# Aronszajn's intermediate Hamiltonians, which keep a few squares of a positive perturbation: 5 electrons in 4 orbitals of CH₃O···H···SiH₃ with H1 0.97 Å from O and 2.75 Å from Si

The reacting complex CH₃O···H···SiH₃, with H1 0.97 Å from O and 2.75 Å from Si, in a straight line. We keep 5 electrons in 4 localized ROHF/cc-pVDZ orbitals of the doublet, and freeze the other 30. Filled in the mean field: 1 = σ(H1–O), 2 = p(O). Half filled: 3 = sp(Si). Empty: 4 = σ*(H1–O). The exchange integrals (pq|pq) listed below are rounded up, to keep the repulsion positive.

H = Σ h_pq E_pq + ½ Σ (pq|rs) (E_pq E_rs − δ_qr E_ps), where E_pq = a†_p↑ a_q↑ + a†_p↓ a_q↓. It is defined by these rounded integrals, in units of 5 millihartree, with h_pq = h_qp and (pq|rs) = (qp|rs) = (rs|pq). Any others are zero.
h11 = −644, h22 = −531, h33 = −230, h44 = −389, h13 = 23, h14 = 70, h34 = −43
(11|11) = 169, (11|22) = 129, (11|33) = 44, (11|44) = 141, (22|22) = 152, (22|33) = 36, (22|44) = 110, (33|33) = 83, (33|44) = 49, (44|44) = 133
(12|12) = 12, (13|13) = 2, (14|14) = 36, (23|23) = 1, (24|24) = 5, (34|34) = 4
(11|13) = −9, (11|14) = −17, (11|34) = 13, (22|13) = −9, (22|14) = −32, (22|34) = 11, (33|13) = 3, (33|14) = 6, (33|34) = −5, (44|13) = −5, (44|14) = −3, (44|34) = 12
(12|23) = −1, (12|24) = −6, (13|14) = 5, (13|34) = −1, (14|34) = −2, (23|24) = 1

Proved bounds are rounded outwards, and the gaps between them come from the printed numbers. Means, estimates and other approximate numbers below are rounded one at a time, so a list of them can miss its exact total in the last digit, and one that shows as zero may just be small.

Let E be the lowest energy of 5 electrons in a doublet. The plan is to write H = B + V, where B's spectrum is known and V is positive, and then to keep just enough of V. We use the whole space to decide what to keep. But the proof needs V's action on only a few states, so it also works when there are infinitely many, provided that B has only finitely many levels, and no continuum, below E. Write n1 = E_11, T12 = E_12 + E_21 and so on.

## A trial state

H is small enough to diagonalize numerically, so we use the ground state and its energy to choose a short trial state, allowing up to nine configurations and 30 determinants in all. For an upper bound, mix these configurations, where |22↑0⟩ means a†_1↑ a†_1↓ a†_2↑ a†_2↓ a†_3↑ acting on the vacuum, and so on:
φ1 = |22↑0⟩
φ2 = |02↑2⟩
φ3 = |022↑⟩
φ4 = |20↑2⟩
The determinant |22↑0⟩ has the energy −2·644 − 2·531 − 230 + 169 + 152 + 4·129 + 2·44 + 2·36 − 2·12 − 2 − 1 = −1610. By the Slater–Condon rules, the lower triangle of ⟨φi|H + 1610|φj⟩ is
φ1: 0
φ2: 36, 420
φ3: −5, 15, 385
φ4: 5, 12, 0, 288
Take ψ = 200 φ1 − 17 φ2 + 3 φ3 − 3 φ4. Then ⟨ψ|H + 1610|ψ⟩ = −129669 and ⟨ψ|ψ⟩ = 40307, so E ≤ −1610 − 129669/40307 ≤ −1613.21.

## Choosing the solvable part

Taking V to be the whole repulsion would leave a lowest energy of about −2770, which is far too low. So put only the repulsion of the density's fluctuation into V. That is ½ Σ (pq|rs) δE_pq δE_rs, with each δE measured from its mean in φ1, and an exact Cholesky factorization shows that it is a sum of squares. What it leaves of H is
−1359.5 − 113.5 n1 − 18 n2 − 32 n3 + 73 n4 − 5.5 T13 − 8.5 T14 − 6.5 T34
Squaring a_p ± a_q and its adjoint bounds each ±T_pq by n_p + n_q, by 4 − n_p − n_q, and so by 2. Use the first if φ1 has fewer than two electrons in p and q, the second if it has more, and otherwise 2. Putting those squares into V too leaves
B = −1398.5 − 108 n1 − 18 n2 − 33 n3 + 66.5 n4

From here on, measure energies from −1610, so that the upper bound from ψ is −3.21. With the occupations written in a row, the lowest of B's 20 doublet levels are
−88.5 for 2120, −73.5 for 2210, −4 for 2021, 1.5 for 1220, 11 for 2111 (two states), 26 for 2201
Each square that we keep will have rank one, so adding it to B can lift only one level past a given energy. So a tight bound needs a square for each level of B below E. If no level lies between E and the energy of ψ, that is three squares.

## Keeping one square

Since V = H − B is positive, the Cauchy–Schwarz inequality gives V ≥ V|ψ⟩⟨ψ|V/⟨ψ|V|ψ⟩. More generally, for several states u,
V ≥ Σ V|u_j⟩ (S⁻¹)_jk ⟨u_k|V, with S_jk = ⟨u_j|V|u_k⟩,
because the difference is (1 − R)† V (1 − R), for R = Σ |u_j⟩ (S⁻¹)_jk ⟨u_k|V. Call B plus the right-hand side H′. It acts on each u just as H does, so it is best to start with a good trial state.
For the normalized ψ, V has a mean of about 67.7, and Vψ has a length of about 74.0, with 89% of its weight on 2210 and 10% on 0212, leaving out any smaller parts.

The lowest levels of H′ are now about −88.50, −4.73 and −2.53. In its lowest state, the part of V that has been left out has a mean of about 160.50.

## The second square

Let w be the lowest state of H′, normalized, and V′ the part of V that is left out. Adding a state χ to the u raises the energy of w by ⟨χ|V′|w⟩²/⟨χ|V′|χ⟩, but the lowest level can't rise past the present second one. For each new square, we evaluate that formula for every configuration of up to six determinants that the u don't already span. The leading candidates are those in the top three, either by that formula or by their weight in w. Here are the leading candidates out of 20 configurations, with computed values.

|22↑0⟩: weight 0.000 in w, raises its energy by 0.00, new lowest level −88.50
|220↑⟩: weight 0.000 in w, raises its energy by 0.00, new lowest level −88.50
|2↑20⟩: weight 1.000 in w, raises its energy by 160.50, new lowest level −4.73
|↑↓2↑⟩ − |↓↑2↑⟩: weight 0.000 in w, raises its energy by 5.15, new lowest level −86.19
2|↑↑2↓⟩ − |↑↓2↑⟩ − |↓↑2↑⟩: weight 0.000 in w, raises its energy by 7.79, new lowest level −85.23

Take χ1 = |2↑20⟩. For the normalized χ1, V has a mean of about 160.5, and Vχ1 has a length of about 174.4, with 85% of its weight on 2120, 9.2% on 1121, 4.3% on 0122 and 1.8% on 2111, leaving out any smaller parts.

The lowest levels of H′ are now about −4.73, −2.53 and 1.51. In its lowest state, the part of V that has been left out has a mean of about 159.49.

## The third square

|22↑0⟩: weight 0.335 in w, raises its energy by 0.01, new lowest level −4.72
|202↑⟩: weight 0.662 in w, raises its energy by 159.43, new lowest level −3.28
|20↑2⟩: weight 0.000 in w, raises its energy by 0.84, new lowest level −4.46
|↑022⟩: weight 0.000 in w, raises its energy by 9.03, new lowest level −3.50
|02↑2⟩: weight 0.002 in w, raises its energy by 0.00, new lowest level −4.73

Take χ2 = |202↑⟩. For the normalized χ2, V has a mean of about 241.0, and Vχ2 has a length of about 249.9, with 93% of its weight on 2021 and 6.4% on 1022, leaving out any smaller parts.

The lowest levels of H′ are now about −3.28, 1.51 and 4.05. In its lowest state, the part of V that has been left out has a mean of about 0.38.
The lowest level is now within about 12% of the upper bound, which is our rule for stopping.

## Proving the bound

Completing squares in two different orders shows that the number of levels of H′ below L is the number of levels of B below L, less the number of negative eigenvalues of the Weinstein–Aronszajn matrix
W_jk = S_jk + ⟨u_j|V (B − L)⁻¹ V|u_k⟩.
Take L = −3.29, which has three levels of B below it. With the states as written, and not normalized, the lower triangle of W is about
ψ: −62122
χ1: 0, −67.2
χ2: 70959, 0, −81530
Gaussian elimination in exact arithmetic, on the unrounded matrix, gives pivots of about −62122, −67 and −477, of which three are negative. So H′ has no level below L, and E ≥ −1610 − 3.29 = −1613.29.

## Result

So −1613.29 ≤ E ≤ −1613.21 is proved for this Hamiltonian. The window is 0.08 wide (about 0.40 millihartree), against the 3.21 by which the upper bound lies below the mean-field determinant. Diagonalizing in floating point gives E ≈ −1613.25, which isn't part of the proof.

# The same method for 5 electrons in 4 orbitals of CH₃O···H···SiH₃ with H1 1.19 Å from O and 1.69 Å from Si

The reacting complex CH₃O···H···SiH₃, with H1 1.19 Å from O and 1.69 Å from Si, in a straight line. Its heavy atoms lie in the xy plane. We keep 5 electrons in 4 localized ROHF/cc-pVDZ orbitals of the doublet, and freeze the other 30. Filled in the mean field: 1 = σ(O–H1–Si), 2 = pz(O). Half filled: 3 = p(O) + sp(Si). Empty: 4 = σ*(O–H1–Si). The exchange integrals (pq|pq) listed below are rounded up, to keep the repulsion positive.

H = Σ h_pq E_pq + ½ Σ (pq|rs) (E_pq E_rs − δ_qr E_ps), where E_pq = a†_p↑ a_q↑ + a†_p↓ a_q↓. It is defined by these rounded integrals, in units of 5 millihartree, with h_pq = h_qp and (pq|rs) = (qp|rs) = (rs|pq). Any others are zero.
h11 = −533, h22 = −527, h33 = −383, h44 = −320, h13 = 90, h14 = −4, h34 = 95
(11|11) = 120, (11|22) = 101, (11|33) = 89, (11|44) = 108, (22|22) = 152, (22|33) = 82, (22|44) = 84, (33|33) = 81, (33|44) = 83, (44|44) = 107
(12|12) = 6, (13|13) = 27, (14|14) = 25, (23|23) = 4, (24|24) = 3, (34|34) = 18
(11|13) = −15, (11|14) = −13, (11|34) = −22, (22|13) = −36, (22|14) = 14, (22|34) = −32, (33|13) = −6, (33|14) = 1, (33|34) = −10, (44|13) = −4, (44|14) = −18, (44|34) = −14
(12|23) = −4, (12|24) = 3, (13|14) = −12, (13|34) = 17, (14|34) = −2, (23|24) = −2

Let E be the lowest energy of 5 electrons in a doublet.

## A trial state

H is small enough to diagonalize numerically, so we use the ground state and its energy to choose a short trial state, allowing up to nine configurations and 30 determinants in all. For an upper bound, mix these configurations, where |22↑0⟩ means a†_1↑ a†_1↓ a†_2↑ a†_2↓ a†_3↑ acting on the vacuum, and so on:
φ1 = |22↑0⟩
φ2 = |↑2↑↓⟩ − 2|↑2↓↑⟩ + |↓2↑↑⟩
φ3 = |02↑2⟩
φ4 = |022↑⟩
φ5 = |220↑⟩
φ6 = |20↑2⟩
The determinant |22↑0⟩ has the energy −2·533 − 2·527 − 383 + 120 + 152 + 4·101 + 2·89 + 2·82 − 2·6 − 27 − 4 = −1528. By the Slater–Condon rules, the lower triangle of ⟨φi|H + 1528|φj⟩ is
φ1: 0
φ2: −51, 1131
φ3: 25, 51, 348
φ4: 12, −42, −9, 254
φ5: 1, −9, 12, 27, 108
φ6: 3, 0, 6, 0, 2, 347
Take ψ = 200 φ1 + 9 φ2 − 16 φ3 − 9 φ4 + 3 φ5 − φ6. Then ⟨ψ|H + 1528|ψ⟩ = −197600 and ⟨ψ|ψ⟩ = 40833, so E ≤ −1528 − 197600/40833 ≤ −1532.83.

## Choosing the solvable part

Taking V to be the whole repulsion would leave a lowest energy of about −2631, which is far too low. So put only the repulsion of the density's fluctuation into V. That is ½ Σ (pq|rs) δE_pq δE_rs, with each δE measured from its mean in φ1, and an exact Cholesky factorization shows that it is a sum of squares. What it leaves of H is
−1330.5 − 91 n1 − 21.5 n2 − 25 n3 + 70.5 n4 − 4.5 T13 + 4.5 T14 − 4 T34
Squaring a_p ± a_q and its adjoint bounds each ±T_pq by n_p + n_q, by 4 − n_p − n_q, and so by 2. Use the first if φ1 has fewer than two electrons in p and q, the second if it has more, and otherwise 2. Putting those squares into V too leaves
B = −1357.5 − 86.5 n1 − 21.5 n2 − 24.5 n3 + 66.5 n4

From here on, measure energies from −1528, so that the upper bound from ψ is −4.83. With the occupations written in a row, the lowest of B's 20 doublet levels are
−73 for 2120, −70 for 2210, −8 for 1220, 15 for 2021, 18 for 2111 (two states), 21 for 2201
Each square that we keep will have rank one, so adding it to B can lift only one level past a given energy. So a tight bound needs a square for each level of B below E. If no level lies between E and the energy of ψ, that is three squares.

## Keeping one square

For the normalized ψ, V has a mean of about 61.0, and Vψ has a length of about 68.3, with 89% of its weight on 2210, 7.5% on 0212 and 2.3% on 1211, leaving out any smaller parts.

The lowest levels of H′ are now about −73.00, −8.00 and −5.02. In its lowest state, the part of V that has been left out has a mean of about 101.00.

## The second square

Here are the leading candidates out of 20 configurations, with computed values.

|22↑0⟩: weight 0.000 in w, raises its energy by 0.00, new lowest level −73.00
|220↑⟩: weight 0.000 in w, raises its energy by 0.00, new lowest level −73.00
|2↑20⟩: weight 1.000 in w, raises its energy by 101.00, new lowest level −8.00
2|2↑↑↓⟩ − |2↑↓↑⟩ − |2↓↑↑⟩: weight 0.000 in w, raises its energy by 5.19, new lowest level −71.02
|0↑22⟩: weight 0.000 in w, raises its energy by 3.65, new lowest level −70.91

Take χ1 = |2↑20⟩. For the normalized χ1, V has a mean of about 101.0, and Vχ1 has a length of about 113.6, with 79% of its weight on 2120, 7.5% on 2111, 6.0% on 1121 and 4.8% on 0122, leaving out any smaller parts.

The lowest levels of H′ are now about −8.00, −6.94 and −5.02. In its lowest state, the part of V that has been left out has a mean of about 82.96.

## The third square

|22↑0⟩: weight 0.001 in w, raises its energy by 0.65, new lowest level −7.65
|220↑⟩: weight 0.000 in w, raises its energy by 3.32, new lowest level −7.21
|↑220⟩: weight 0.999 in w, raises its energy by 82.96, new lowest level −6.94
|↑2↓↑⟩ − |↓2↑↑⟩: weight 0.000 in w, raises its energy by 2.79, new lowest level −6.94
|↑202⟩: weight 0.000 in w, raises its energy by 3.15, new lowest level −6.94

Take χ2 = |↑220⟩. For the normalized χ2, V has a mean of about 83.0, and Vχ2 has a length of about 88.7, with 87% of its weight on 1220, 4.1% on 1202, 4.0% on 1211 and 3.7% on 2201, leaving out any smaller parts.

The lowest levels of H′ are now about −6.94, −5.02 and 15.08. In its lowest state, the part of V that has been left out has a mean of about 63.56.

## The fourth square

|2↑↓↑⟩ − |2↓↑↑⟩: weight 0.124 in w, raises its energy by 20.48, new lowest level −5.02
2|2↑↑↓⟩ − |2↑↓↑⟩ − |2↓↑↑⟩: weight 0.263 in w, raises its energy by 40.96, new lowest level −5.02
2|↑↑2↓⟩ − |↑↓2↑⟩ − |↓↑2↑⟩: weight 0.016 in w, raises its energy by 8.70, new lowest level −5.02
2|↑↑↓2⟩ − |↑↓↑2⟩ − |↓↑↑2⟩: weight 0.000 in w, raises its energy by 10.48, new lowest level −5.02

Take χ3 = 2|2↑↑↓⟩ − |2↑↓↑⟩ − |2↓↑↑⟩. For the normalized χ3, V has a mean of about 127.5, and Vχ3 has a length of about 146.7, with 76% of its weight on 2111, 12% on 1112, 4.8% on 1121 and 3.1% on 2120, leaving out any smaller parts.

The lowest levels of H′ are now about −5.02, 2.66 and 15.08. In its lowest state, the part of V that has been left out has a mean of about 1.09.
The lowest level is now within about 12% of the upper bound, which is our rule for stopping.

## Proving the bound

Take L = −5.03, which has three levels of B below it. With the states as written, and not normalized, the lower triangle of W is about
ψ: −455
χ1: 0, 7.83
χ2: −400, 0, −2219
χ3: 0, 378, 0, 5182
Gaussian elimination in exact arithmetic, on the unrounded matrix, gives pivots of about −455, 7.8, −1866 and −13120, of which three are negative. So H′ has no level below L, and E ≥ −1528 − 5.03 = −1533.03.

## Result

So −1533.03 ≤ E ≤ −1532.83 is proved for this Hamiltonian. The window is 0.20 wide (about 1.0 millihartree), against the 4.83 by which the upper bound lies below the mean-field determinant. Diagonalizing in floating point gives E ≈ −1532.89, which isn't part of the proof.

# The same method for 5 electrons in 4 orbitals of CH₃O···H···SiH₃ with H1 2.25 Å from O and 1.47 Å from Si

The reacting complex CH₃O···H···SiH₃, with H1 2.25 Å from O and 1.47 Å from Si, in a straight line. Its heavy atoms lie in the xy plane. We keep 5 electrons in 4 localized ROHF/cc-pVDZ orbitals of the doublet, and freeze the other 30. Filled in the mean field: 1 = σ(H1–Si), 2 = pz(O). Half filled: 3 = p(O). Empty: 4 = σ*(H1–Si). The exchange integrals (pq|pq) listed below are rounded up, to keep the repulsion positive.

H = Σ h_pq E_pq + ½ Σ (pq|rs) (E_pq E_rs − δ_qr E_ps), where E_pq = a†_p↑ a_q↑ + a†_p↓ a_q↓. It is defined by these rounded integrals, in millihartree, with h_pq = h_qp and (pq|rs) = (qp|rs) = (rs|pq). Any others are zero.
h11 = −1755, h22 = −2378, h33 = −2367, h44 = −1012, h13 = −61, h14 = −199, h34 = 53
(11|11) = 589, (11|22) = 204, (11|33) = 213, (11|44) = 490, (22|22) = 775, (22|33) = 696, (22|44) = 185, (33|33) = 769, (33|44) = 194, (44|44) = 457
(12|12) = 1, (13|13) = 5, (14|14) = 113, (23|23) = 38, (24|24) = 1, (34|34) = 4
(11|13) = −24, (11|14) = 89, (11|34) = 4, (22|13) = 28, (22|14) = 35, (22|34) = −31, (33|13) = 32, (33|14) = 39, (33|34) = −35, (44|13) = −18, (44|14) = 69, (44|34) = 5
(12|23) = 2, (13|14) = 1, (13|34) = −2, (14|34) = −6, (23|24) = −2

Let E be the lowest energy of 5 electrons in a doublet.

## A trial state

H is small enough to diagonalize numerically, so we use the ground state and its energy to choose a short trial state, allowing up to nine configurations and 30 determinants in all. For an upper bound, mix these configurations, where |22↑0⟩ means a†_1↑ a†_1↓ a†_2↑ a†_2↓ a†_3↑ acting on the vacuum, and so on:
φ1 = |22↑0⟩
φ2 = |02↑2⟩
The determinant |22↑0⟩ has the energy −2·1755 − 2·2378 − 2367 + 589 + 775 + 4·204 + 2·213 + 2·696 − 2·1 − 5 − 38 = −6680. By the Slater–Condon rules, the lower triangle of ⟨φi|H + 6680|φj⟩ is
φ1: 0
φ2: 113, 1241
Take ψ = 100 φ1 − 9 φ2. Then ⟨ψ|H + 6680|ψ⟩ = −102879 and ⟨ψ|ψ⟩ = 10081, so E ≤ −6680 − 102879/10081 ≤ −6690.2.

## Choosing the solvable part

Taking V to be the whole repulsion would leave a lowest energy of about −11305, which is far too low. So put only the repulsion of the density's fluctuation into V. That is ½ Σ (pq|rs) δE_pq δE_rs, with each δE measured from its mean in φ1, and an exact Cholesky factorization shows that it is a sum of squares. What it leaves of H is
−5746.5 − 310 n1 − 131.5 n2 − 188 n3 + 244.5 n4 − 23 T13 + 10 T14 − 20.5 T34
Squaring a_p ± a_q and its adjoint bounds each ±T_pq by n_p + n_q, by 4 − n_p − n_q, and so by 2. Use the first if φ1 has fewer than two electrons in p and q, the second if it has more, and otherwise 2. Putting those squares into V too leaves
B = −5858.5 − 287 n1 − 131.5 n2 − 185.5 n3 + 224 n4

From here on, measure energies from −6680, so that the upper bound from ψ is −10.2. With the occupations written in a row, the lowest of B's 20 doublet levels are
−255 for 2120, −201 for 2210, −99.5 for 1220, 100.5 for 2021, 154.5 for 2111 (two states), 208.5 for 2201
Each square that we keep will have rank one, so adding it to B can lift only one level past a given energy. So a tight bound needs a square for each level of B below E. If no level lies between E and the energy of ψ, that is three squares.

## Keeping one square

For the normalized ψ, V has a mean of about 183, and Vψ has a length of about 205, with 86% of its weight on 2210 and 13% on 0212, leaving out any smaller parts.

The lowest levels of H′ are now about −255.0, −99.5 and −10.4. In its lowest state, the part of V that has been left out has a mean of about 274.0.

## The second square

Here are the leading candidates out of 20 configurations, with computed values.

|22↑0⟩: weight 0.000 in w, raises its energy by 0.0, new lowest level −255.0
|220↑⟩: weight 0.000 in w, raises its energy by 0.0, new lowest level −255.0
|2↑20⟩: weight 1.000 in w, raises its energy by 274.0, new lowest level −99.5
2|2↑↑↓⟩ − |2↑↓↑⟩ − |2↓↑↑⟩: weight 0.000 in w, raises its energy by 0.1, new lowest level −255.0
|0↑22⟩: weight 0.000 in w, raises its energy by 25.8, new lowest level −237.7

Take χ1 = |2↑20⟩. For the normalized χ1, V has a mean of about 274, and Vχ1 has a length of about 297, with 85% of its weight on 2120 and 15% on 0122, leaving out any smaller parts.

The lowest levels of H′ are now about −99.5, −10.4 and 2.6. In its lowest state, the part of V that has been left out has a mean of about 614.3.

## The third square

|22↑0⟩: weight 0.000 in w, raises its energy by 0.1, new lowest level −99.4
|↑220⟩: weight 1.000 in w, raises its energy by 614.3, new lowest level −10.5
|↑2↓↑⟩ − |↓2↑↑⟩: weight 0.000 in w, raises its energy by 3.5, new lowest level −97.5
2|↑2↑↓⟩ − |↑2↓↑⟩ − |↓2↑↑⟩: weight 0.000 in w, raises its energy by 6.4, new lowest level −96.1
|02↑2⟩: weight 0.000 in w, raises its energy by 0.1, new lowest level −99.4

Take χ2 = |↑220⟩. For the normalized χ2, V has a mean of about 615, and Vχ2 has a length of about 619, with 99% of its weight on 1220, leaving out any smaller parts.

The lowest levels of H′ are now about −10.5, 2.6 and 100.6. In its lowest state, the part of V that has been left out has a mean of about 0.5.
The lowest level is now within about 12% of the upper bound, which is our rule for stopping.

## Proving the bound

Take L = −10.5, which has three levels of B below it. With the states as written, and not normalized, the lower triangle of W is about
ψ: −804
χ1: 0, −16.0
χ2: 1100, 0, −3613
Gaussian elimination in exact arithmetic, on the unrounded matrix, gives pivots of about −804, −16 and −2107, of which three are negative. So H′ has no level below L, and E ≥ −6680 − 10.5 = −6690.5.

## Result

So −6690.5 ≤ E ≤ −6690.2 is proved for this Hamiltonian. The window is 0.3 millihartree wide, against the 10.2 by which the upper bound lies below the mean-field determinant. Diagonalizing in floating point gives E ≈ −6690.3, which isn't part of the proof.